The monomer–dimer gas on a three-dimensional net with coordination 4 and 6

The infinite net has sites A and B in each cell (r₁,r₂,r₃). The bonds are A–A(0,0,1), A–B, A–B(−1,0,0), B–B(0,1,0), B–B(0,1,−1) and their translates, where a bare letter means cell 0. Dimers cover bonds, no two sharing a site, with activity z = 2. Bound the pressure p = lim (ln Z)/N per site.

Bounds are rounded outwards (lower ones down, upper ones up), and the gaps between them come from the printed numbers.

By Heilmann–Lieb the matching polynomial's roots are real, with squares x ≤ 4(6 − 1) = 20. So p is the mean of g(x) = ½ ln(1 + 2x), whose derivatives alternate in sign. By Godsil, ⟨xᵏ⟩ counts closed walks of length 2k on the tree of self-avoiding paths.

From A, the paths of 1, 2, … steps number 4, 16, 72, 308, 1244, and the closed walks of 2, 4, … steps 4, 4² + 2×3 + 2×5 = 32, 4³ + 2×4×16 + 2×3² + 2×5² + 72 = 332, then 3964 and 51484.
From B, the paths of 1, 2, … steps number 6, 26, 106, 430, 1758, and the closed walks of 2, 4, … steps 6, 6² + 2×3 + 4×5 = 62, 6³ + 2×6×26 + 2×3² + 4×5² + 106 = 752, then 9882 and 136336.
With one ring of 4 bonds per cell, the mean first departs from that on the tree of all non-reversing paths at k = 4: 6927 − 8×1/2 = 6923.

For k = 0, 1, …, the moments mₖ = ⟨xᵏ⟩ begin 1, 5, 47, 542, 6923, 93910, 1324640, 19200536. The means of (20 − x)xᵏ begin 15, 53, 398, 3917, 44550, 553560.

A Gauss, Radau or Lobatto rule replaces the spectrum by a few weighted nodes with the same moments up to order K, fixing none, one or both ends of x's range as nodes. The others are the roots of a polynomial that is orthogonal under the weight which vanishes at those ends. The rule integrates a Hermite interpolant of g, whose remainder has one sign, so rules with a node at 0 give lower bounds and the others upper bounds.
K = 1: Lobatto gives (3/4) g(0) + (1/4) g(20), so p ≥ 0.464.
   Gauss gives g(5), so p ≤ 1.199.
K = 2: Radau gives (22/47) g(0) + (25/47) g(47/5), so p ≥ 0.794.
   Radau gives (225/247) g(53/15) + (22/247) g(20) ≈ 0.9509 + 0.1654, so p ≤ 1.117.
K = 3: Lobatto gives 0.3971 g(0) + 0.56505 g(398/53) + 0.03784 g(20) ≈ 0 + 0.78366 + 0.07026, so p ≥ 0.853.
   Gauss, from the roots of 22x² − 307x + 501, gives 0.6942 g(1.887) + 0.3058 g(12.07) ≈ 0.543 + 0.493, so p ≤ 1.036.
K = 4: Radau, from the roots of 167x² − 3047x + 10539, gives 0.2992 g(0) + 0.50575 g(4.6376) + 0.19507 g(13.61) ≈ 0 + 0.5891 + 0.3258, so p ≥ 0.914.
   Radau, from the roots of 3161x² − 37661x + 49197, gives 0.62533 g(1.4935) + 0.3578 g(10.42) + 0.01688 g(20) ≈ 0.4324 + 0.5517 + 0.0313, so p ≤ 1.016.
K = 5: Lobatto, from the roots of 49197x² − 802184x + 2388011, gives 0.2698 g(0) + 0.4844 g(3.919) + 0.2383 g(12.39) + 0.007489 g(20) ≈ 0 + 0.5278 + 0.3872 + 0.0139, so p ≥ 0.928.
   Gauss, from the roots of 9459x³ − 212201x² + 1149770x − 902181, gives 0.49843 g(0.9413) + 0.36495 g(6.983) + 0.13662 g(14.51) ≈ 0.264 + 0.494 + 0.232, so p ≤ 0.990.
K = 6: Radau, from the roots of 902181x³ − 24097821x² + 180063172x − 329549833, gives 0.2211 g(0) + 0.4142 g(2.719) + 0.2635 g(8.907) + 0.1012 g(15.09) ≈ 0 + 0.3857 + 0.3866 + 0.1741, so p ≥ 0.946.
   Radau, from the roots of 12884819x³ − 264710259x² + 1276138588x − 850033207, gives 0.4583 g(0.7908) + 0.3685 g(6.118) + 0.1699 g(13.64) + 0.003331 g(20) ≈ 0.2173 + 0.4759 + 0.2839 + 0.0062, so p ≤ 0.984.

Gaps are relative to the last row's midpoint, p ≈ 0.964, and some odd K are skipped.
K | p ≥ | p ≤ | gap/p
6 | 0.946 | 0.984 | 3.9%
7 | 0.950 | 0.975 | 2.6%
8 | 0.957 | 0.972 | 1.6%
10 | 0.9610 | 0.9672 | 0.64%
12 | 0.9626 | 0.9654 | 0.29%
These rules and 12 exact moments took 2 s. The Mayer series begins 5 − 47 + 2168/3 − 13846 ≈ −13165, with growing terms. Over a range of z, K = 8 gives:
z | p ≥ | p ≤
1/2 | 0.51095 | 0.51163
1 | 0.7189 | 0.7230
2 | 0.957 | 0.972
4 | 1.215 | 1.253
8 | 1.487 | 1.560
20 | 1.855 | 1.990

The covered share of the sites is ρ = ⟨zx/(1 + zx)⟩. Its derivatives in x alternate too, and the rules without the top node are Padé approximants. These are the first few.
ρ ≤ 5z/(1 + 5z) ≤ 0.9091
ρ ≥ 25z/(5 + 47z) ≥ 0.5050
ρ ≤ (110z + 501z²)/(22 + 307z + 501z²) ≤ 0.8425
ρ ≥ (835z + 7386z²)/(167 + 3047z + 10539z²) ≥ 0.6446
ρ ≤ (47295z + 616432z² + 902181z³)/(9459 + 212201z + 1149770z² + 902181z³) ≤ 0.7982
K = 12 gives 0.738 ≤ ρ ≤ 0.750. The Bethe approximation, which ignores rings, gives p ≈ 0.9640, and that is not excluded by the bounds.